A donor in an oblate valley

The masses along x, y and z are 1, 1 and 0.2. In effective atomic units H = ½p_x² + ½p_y² + 2.5p_z² − 1/r. Enclose E, the lowest level with L_z = m = 0 and even parity under z → −z, in the 3D continuum.

Bounds are rounded outwards (lower ones down, upper ones up), and each ε up to which W ≥ 0 is proved is rounded down. Gaps and percentages come from the printed numbers.

Lowering every inverse mass to 1 leaves a Coulomb level with n = 1, so E ≥ −1/(2·1·1²) ≥ −0.5000. From above, the trial function e^(−λr) with nℓ = 1s has ⟨H⟩ = (7/6)λ² − λ, and λ = 0.43 gives E ≤ −0.2142.

To prove E ≥ ε, show that H − ε has no negative eigenvalue. For a share t of the kinetic energy, write H − ε = [t(p² + λ²)/2 − 1/r] + W. The bracket is diagonal in the Sturmians, which are Coulomb functions with the common exponent λ and ⟨1/r⟩ = 1. Its entries are tλn − 1, with n = radial nodes + ℓ + 1, so only the first few are negative. W is a sum of squares ‖Xψ‖². Projecting each Xψ on a few Sturmians can only lower it, and leaves a finite matrix (Bazley–Fox).

Take t = 1, λ = 0.75 and ε = −0.2813, so that W = 2p_z² + 0.00005. Drop the last term, which is positive. Let c₁ to c₁₂ be ψ's coefficients on (nℓ) = 1s, 2s, 3s, 3d, 4s, 4d, 5s, 5d, 5g, 6s, 6d, 6g. The bracket is nonnegative on all others, and on these it gives
  −0.25c₁² + 0.5c₂² + 1.25c₃² + 1.25c₄² + 2c₅² + 2c₆² + 2.75c₇² + 2.75c₈² + 2.75c₉² + 3.5c₁₀² + 3.5c₁₁² + 3.5c₁₂².
Projected on n ≤ 5, the term in p_z² adds
  0.4857(c₁ + (31√2/68)c₂ − (3√3/34)c₃ − (21√6/34)c₄ − (4/17)c₅ − (14/17)c₆ − (5√5/34)c₇ − (5√14/34)c₈ − (5√6/68)c₁₀ − (√21/17)c₁₁)²
  + 0.6838(c₂ + (25√6/93)c₃ + (10√3/93)c₄ − (8√2/31)c₅ − (28√2/31)c₆ − (5√10/31)c₇ − (10√7/31)c₈ − (5√3/31)c₁₀ − (2√42/31)c₁₁)²
  + 0.8065(c₃ + (√2/5)c₄ + (3√3/10)c₅ + (3√3/25)c₆ − (√15/5)c₇ − (√42/5)c₈ − (3√2/10)c₁₀ − (6√7/25)c₁₁)²
  + 1.125(c₄ + (2√6/15)c₆ − (√21/21)c₈ − (8√105/63)c₉ − (√14/35)c₁₁ − (4√42/63)c₁₂)²
  + 0.7500(c₅ + (2/5)c₆ − (√6/3)c₁₀ − (4√21/15)c₁₁)²
  + 1.080(c₆ − (√21/14)c₁₁ − (10√7/21)c₁₂)².
The sum has the diagonal 0.236, 1.39, 2.36, 3.57, 3.09, 4.80, 3.46, 4.80, 4.65, 4.21, 5.23, 5.40. Eliminating c₁₂ down to c₁ gives the pivots 5.40, 5.18, 3.99, 4.59, 4.54, 3.14, 4.19, 2.68, 2.99, 1.79, 0.946, 0.0065. With no negative pivots, E ≥ −0.2813.

Now every square is projected on n ≤ N + 1 and ℓ ≤ max ℓ + 1. The upper bound is Rayleigh–Ritz's on n ≤ N, with its own λ, and both are checked in interval arithmetic.
N | max ℓ | functions | λ | t | lower | upper | gap/binding | seconds, given λ
1 | 0 | 1 | 0.8 | 0.97 | −0.315 | −0.213 | 0.38 | 0.07
2 | 1 | 2 | 0.75 | 0.99997 | −0.308 | −0.214 | 0.35 | 0.04
3 | 2 | 4 | 0.75 | 0.998 | −0.281 | −0.259 | 0.082 | 0.04
5 | 4 | 9 | 0.75 | 0.97 | −0.2738 | −0.2667 | 0.026 | 0.04
7 | 6 | 16 | 1.2 | 0.37 | −0.2712 | −0.26882 | 0.0088 | 0.06
10 | 9 | 30 | 1.2 | 0.37 | −0.27006 | −0.26917 | 0.0033 | 0.05
14 | 10 | 54 | 1.5 | 0.23 | −0.26958 | −0.269304 | 0.0010 | 0.06
20 | 12 | 98 | 2 | 0.13 | −0.269402 | −0.2693299 | 2.7e-4 | 0.07
28 | 15 | 168 | 2.5 | 0.086 | −0.269355 | −0.2693345 | 7.6e-5 | 0.1
40 | 19 | 310 | 3 | 0.059 | −0.2693409 | −0.2693352 | 2.1e-5 | 0.2
56 | 24 | 572 | 4 | 0.033 | −0.2693370 | −0.2693354 | 5.9e-6 | 0.8
The binding energy obeys 0.2693354 ≤ −E ≤ 0.2693370, and relative gaps use its lower end. The earlier lower bounds fall short of the best upper one by 86% (heaviest mass) and 4.4% (the worked projection).

At N = 40 and ε = −0.2693409, W = 0.4705(p_x² + p_y²) + 2.4705p_z² + 0.0038409. Without the term in p_x² + p_y², the bound is −1.07; without p_z², the bound is −1.03.

Keeping only the lowest angular momenta, at N = 40 and the same λ, with t searched afresh:
max ℓ | its weight in ψ at N = 56 (uncertified) | lower | upper
0 | 0.9076 | −0.345 | −0.214
2 | 0.0844 | −0.2768 | −0.2617
4 | 0.0072 | −0.27016 | −0.26841
6 | 6.7e-4 | −0.26944 | −0.26922
8 | 6.7e-5 | −0.269353 | −0.269321

At N = 40 and λ = 3, a small t leaves more Sturmians with tλn < 1, and a large t makes W ≥ 0 fail sooner:
t | 1/(tλ) | W ≥ 0 is proved up to ε = | lower
0.006 | 55.6 | −0.0270 | none found
0.01 | 33.3 | −0.0450 | none found
0.03 | 11.1 | −0.1350 | −0.269350
0.059 | 5.65 | −0.2655 | −0.2693409
0.11 | 3.03 | −0.4950 | −0.496

The best Ritz function's moments (uncertified), with the first trial's in brackets, are ⟨1/r⟩ ≈ 0.539 (0.430), ⟨x² + y²⟩ ≈ 4.26 (10.8), ⟨z²⟩ ≈ 7.42 (5.41), ⟨p_x² + p_y²⟩ ≈ 0.304 (0.123) and ⟨p_z²⟩ ≈ 0.0469 (0.0616).

Other levels, bounded the same way:
sector | level | lower | upper | level − E ≥ | ≤
m = 0, odd in z | 1 | −0.04279 | −0.04278 | 0.22654 | 0.22656
m = 1, even in z | 1 | −0.08366 | −0.08365 | 0.18567 | 0.18569
m = 1, odd in z | 1 | −0.02458 | −0.02457 | 0.24475 | 0.24477

The sector's lowest level of H + gp_z² is concave in g, and its slope is the mean ⟨p_z²⟩. So the chords between lower bounds at ±g and E ≤ −0.2693354 enclose that mean.
g | lower at g | lower at −g | mean ≥ | ≤
0.8 | −0.2380843 | −0.3171074 | 0.039 | 0.060
0.07 | −0.2661104 | −0.2726824 | 0.0460 | 0.0479
0.007 | −0.2690091 | −0.2696661 | 0.04661 | 0.04725